Rydberg blockade on a 13-site patch of the kagome lattice, at detuning Δ = 6

13 atoms sit on a triangular grid of spacing 1 (dots are empty):
 1   .   .   .
   2   .   .   .
 3   4   5   .
   .   6   .   7
 .   8   9  10
  11   .  12   .
13   .   .   .
A radius of 1.3 blockades 16 pairs: 1–2, 2–3, 2–4, 3–4, 4–5, 4–6, 5–6, 6–8, 6–9, 7–10, 8–9, 8–11, 9–10, 9–12, 10–12, 11–13. No such pair may be doubly excited. In units of half the Rabi frequency, H = −Σ σˣᵢ − Δk on the allowed configurations, where k counts excited atoms and Δ = 6. Bound the lowest energy E₀.

Bounds, including those on Hψ/ψ, ⟨k⟩ and the cliques' levels, are rounded outwards (lower ones down, upper ones up). Widths come from the printed bounds.

Keeping the blockade only inside the cliques {1}, {2,3,4}, {5}, {6,8}, {7}, {9,10,12}, {11,13} enlarges the space, which can only lower the energy. Each clique is then a superatom whose drive grows as √size, with lowest level −(6 + √(36 + 4×3))/2 > −6.465, −(6 + √(36 + 4×2))/2 > −6.317 and −(6 + √(36 + 4×1))/2 > −6.163, so E₀ ≥ −2×6.465 − 2×6.317 − 3×6.163 = −44.053.

Off-diagonal elements are ≤ 0, so E₀ ≥ min Hψ/ψ for any ψ > 0 (Barta). The N(k) configurations with k excitations leave at most F(k) atoms free to be excited. Take ψ = 3.3ᵏ. Then Hψ/ψ (last column) is lowest for an excited set that leaves the most free:
k | N | such a set | its free atoms | F | −k/3.3 − 6k − 3.3F ≥
0 | 1 | {} | {1…13} | 13 | −42.9
1 | 13 | {1} | {3…13} | 11 | −42.61
2 | 62 | {1,3} | {5…13} | 9 | −42.31
3 | 137 | {1,3,5} | {7…13} | 7 | −42.01
4 | 146 | {1,3,5,7} | {8,9,11,12,13} | 5 | −41.72
5 | 72 | {1,3,5,7,12} | {8,11,13} | 3 | −41.42
6 | 15 | {1,3,5,7,8,12} | {13} | 1 | −41.12
7 | 1 | {1,3,5,7,8,12,13} | {} | 0 | −44.13
So this ψ gives E₀ ≥ −44.13. From above, ψ = 13ᵏ weights the rows by N×169ᵏ, mostly k = 6 (8.1%) and k = 7 (91.6%). The unrounded weights give ⟨k⟩ ≥ 6.913, so E₀ ≤ −(6 + 2/13)⟨k⟩ ≤ −42.54.

Now let ψ be any function of k. Barta gives E₀ ≥ −43.23 if every ratio r(k) = ψ(k+1)/ψ(k) has F(k)r(k) ≤ 43.23 − 6k − k/r(k−1). Rounding each down:
  r(0) = 43.23/13 → 3.325
  r(1) = (43.23 − 6 − 1/3.325)/11 → 3.357
  r(2) = (43.23 − 12 − 2/3.357)/9 → 3.403
  r(3) = (43.23 − 18 − 3/3.403)/7 → 3.478
  r(4) = (43.23 − 24 − 4/3.478)/5 → 3.615
  r(5) = (43.23 − 30 − 5/3.615)/3 → 3.948
  r(6) = (43.23 − 36 − 6/3.948)/1 → 5.71
and finally 43.23 − 42 − 7/5.71 ≈ 0.0041 ≥ 0. This is a tridiagonal eigenproblem with squared off-diagonals (k+1)F(k) = 13, 22, 27, 28, 25, 18, 7. Rayleigh's upper bound replaces F(k) by its mean (k+1)N(k+1)/N(k), giving 13, 2²×62/13 ≈ 19.1, 3²×137/62 ≈ 19.9, 4²×146/137 ≈ 17.1, 5²×72/146 ≈ 12.3, 6²×15/72 ≈ 7.50, 7²×1/15 ≈ 3.27.

Or each excited atom brings its own factor:
atoms | neighbours | factor | true occupation ≈
1 | 1: {2} | 6.01 | 0.97
7 | 7: {10} | 6.01 | 0.97
13 | 13: {11} | 5.94 | 0.97
3 | 3: {2,4} | 6.01 | 0.97
5 | 5: {4,6} | 5.95 | 0.97
11 | 11: {8,13} | 0.37 | <0.0001
12 | 12: {9,10} | 5.95 | 0.97
2 | 2: {1,3,4} | 0.16 | <0.0001
8 | 8: {6,9,11} | 5.94 | 0.97
10 | 10: {7,9,12} | 0.16 | <0.0001
4 | 4: {2,3,5,6} | 0.16 | <0.0001
6 | 6: {4,5,8,9} | 0.26 | <0.0001
9 | 9: {6,8,10,12} | 0.26 | <0.0001
Of the 447 configurations, none is worse than the first of these three:
  {1,3,6,7,11,12} excited, none free: −36 − 3/6.01 − 1/0.26 − 1/0.37 − 1/5.95 ≥ −43.217
  {1,3,5,7,9,11} excited, none free: −36 − 3/6.01 − 1/5.95 − 1/0.26 − 1/0.37 ≥ −43.217
  none excited, all free: −3×6.01 − 3×0.16 − 2×5.95 − 2×0.26 − 2×5.94 − 0.37 ≥ −43.180
So E₀ ≥ −43.217, against −44.13 with one factor.

Barta's and Rayleigh's bounds, each optimized separately, with parameters counted after symmetry and widths relative to the 1.136577 that driving provably gains below −42:
  ψ(k), from the two tridiagonal eigenvalues (7 parameters): [−43.2267, −42.5518], 59%
  a factor per excited atom (13 parameters, 0.1 s): [−43.1723, −43.1365], 3.1%
  × a function of k (19 parameters, 0.1 s): [−43.1402, −43.1365], 0.33%
  × a factor per free atom (26 parameters, 0.3 s): [−43.136609, −43.136577], 0.0028%
  × pair factors at distance 2 in the blockade graph (38 parameters, 0.6 s): [−43.136598, −43.136577], 0.0018%
  eigenvector (all 447 configurations): [−43.136578, −43.136577]

Eigenvectors also give E₀ ≥ −41.4335 at Δ = 5.75 and −44.8433 at 6.25. By concavity in Δ, the ground state's ⟨k⟩ lies between 4(43.136577 − 41.4335) = 6.812308 and 4(44.8433 − 43.136577) = 6.826892. So a measurement finds the one maximum independent set with probability ≥ ⟨k⟩ − 6 ≥ 0.812308 (numerically 0.83).